A Delsarte–Yudin test of the harmonic frame {0, 1, 2, 3, 5} modulo 8 as a ground state of 1/r on ℂP⁴

N = 8 pure states of a system with 5 levels act as classical particles. Unit vectors x and y have the distance r = √(1 − |⟨x,y⟩|²). The energy E sums 1/r over all 28 pairs, and E₀ is its minimum. The candidate is the states with amplitudes ω^(ja)/√5, where ω = exp(2πi/8), a runs over 0, 1, 2, 3, 5, and j = 0, …, 7.

Bounds are rounded outwards (lower ones down, upper ones up). Unlike other decimals, differences from a bound (also as percentages) use its printed value.

Among the a, the differences 1, 2, …, 4 modulo 8 occur 3, 3, 3, 2 times. So |Σ ω^(ja)|² = 3, 1, 3, 1 for j = 1, …, 4, and dividing by 25 gives the squared overlaps.

With t = |⟨x,y⟩|², a pair has f(t) = 1/(1 − t)^(1/2). The zonal polynomials of ℂP⁴ are P₁ = (5t − 1)/4, P₂ = (21t² − 12t + 1)/10, P₃ = (84t³ − 84t² + 21t − 1)/20, … Decimals are calculated from unrounded values, and then rounded.
t | partners n | f | P₁ | P₂ | P₃
1/25 | 3 | 1.020621 | −1/5 | 173/3125 | −1129/78125
3/25 | 4 | 1.066004 | −1/10 | −43/3125 | 3559/156250
So E/N = ½ Σ n f = 3.66294. The candidate's structure factors S_k = 1 + Σ n P_k are S₁ = 0, S₂ = 3472/3125, S₃ = 81856/78125, so it's a 1-design. Any configuration's S_k are sums of squares, and for h = Σ c_k P_k,
2E/N = 8c₀ − h(1) + Σ n (f − h) + Σ_(k≥1) c_k S_k.
A bound needs h ≤ f and c₁, c₂, … ≥ 0.

Interpolating f at its own 1/25, 1/25, 3/25, 3/25 gives Newton coefficients 1.020621, 0.5315733, 0.446405, 0.4196496, and h = 1.136259 + 0.6740616 P₁ + 0.3724403 P₂ + 0.09991658 P₃. It proves E₀/N ≥ 3.4036, and misses the candidate by (c₂S₂ + c₃S₃)/2 ≈ 0.259.

With S₁ = 0 the 7 partners have the mean t = 3/35, so Jensen's inequality suggests a tangent there. At t = 3/35, f = 1.045825 and f′ = 0.5719356, so the tangent is h = 1.111189 + 0.4575485 P₁. The slack f − h = (t − 3/35)² f⁽²⁾(ξ)/2 is nonnegative, like every derivative of f. Hence E₀/N ≥ (8c₀ − h(1))/2 ≈ (8 × 1.111189 − 1.568738)/2, and
3.66038 ≤ E₀/N ≤ 3.66294.

These bounds differ by 0.00256, which is 0.76% of the 0.337 saved over random positions. Of the slack, 55.4% comes from t = 1/25 and 44.6% from t = 3/25. The candidate is not a ground state: numerical descent reaches a verified E/N ≤ 3.66088, which is below the candidate's E/N by 0.00206, or 80% of the gap. So 3.66038 ≤ E₀/N ≤ 3.66088.